A sum of squares for two coupled anharmonic coordinates

(a) A particle in two dimensions has H = −∇² + V with V = 4x⁴ + x²y²/4 + y⁴/2 (ħ²/2m = 1). E₀ is its lowest energy. Enclose E₀ between a sum of squares and a Gaussian.
(b) As in (a), with V = 9x⁴ + x²y²/4 + y⁴/2.

Bounds are rounded outwards (lower ones down, upper ones up). Gaps and percentages come from the rounded numbers as printed.

(a) For any real vector field W, H = ΣAᵢ†Aᵢ + U with Aᵢ = ∂ᵢ + Wᵢ and U = V + div W − |W|². So E₀ ≥ min U.

W = (x, y) has div W = 2 and |W|² = x² + y², so
  U = 4x⁴ + x²y²/4 + y⁴/2 − x² − y² + 2
    = 4(x² + y²/32 − 1/8)² + (127/256)(y² − 124/127)² + 186/127
and E₀ ≥ 186/127 > 1.46.

W = (5x/3, 2y/3) has div W = 7/3 and |W|² = 25x²/9 + 4y²/9, so
  U = 4x⁴ + x²y²/4 + y⁴/2 − 25x²/9 − 4y²/9 + 7/3
    = 4(x² − 25/72)² + (1/2)(y² − 4/9)² + x²y²/4 + 757/432
and E₀ ≥ 757/432 > 1.75.

Upper bound. Let ψ² be Gaussian with variances (α, β) and mean 0, so that its kinetic energy is 1/(4α) + 1/(4β). Here ⟨V⟩ = 12α² + αβ/4 + 3β²/2. With α = 1/5 and β = 2/5, E₀ ≤ (5/4 + 5/8) + (12/25 + 1/50 + 6/25) = 523/200 < 2.62.

So 1.75 ≤ E₀ ≤ 2.62, a gap of 34% of the zero-point energy. Numerically (uncertified) E₀ ≈ 2.550. On the same scale the lower bounds 1.46 and 1.75 miss it by 43% and 31%, and the upper by 2.7%.

(b) W = (x, y) has div W = 2 and |W|² = x² + y², so
  U = 9x⁴ + x²y²/4 + y⁴/2 − x² − y² + 2
    = 9(x² + y²/72 − 1/18)² + (287/576)(y² − 284/287)² + 426/287
and E₀ ≥ 426/287 > 1.48.

W = (2x, 2y/3) has div W = 8/3 and |W|² = 4x² + 4y²/9, so
  U = 9x⁴ + x²y²/4 + y⁴/2 − 4x² − 4y²/9 + 8/3
    = 9(x² + y²/72 − 2/9)² + (287/576)(y² − 16/41)² + 88/41
and E₀ ≥ 88/41 > 2.14.

Upper bound. Here ⟨V⟩ = 27α² + αβ/4 + 3β²/2. With α = 1/6 and β = 1/2, E₀ ≤ (3/2 + 1/2) + (3/4 + 1/48 + 3/8) = 151/48 < 3.15.

So 2.14 ≤ E₀ ≤ 3.15, a gap of 33% of the zero-point energy. Numerically (uncertified) E₀ ≈ 3.067. On the same scale the lower bounds 1.48 and 2.14 miss it by 52% and 30%, and the upper by 2.7%.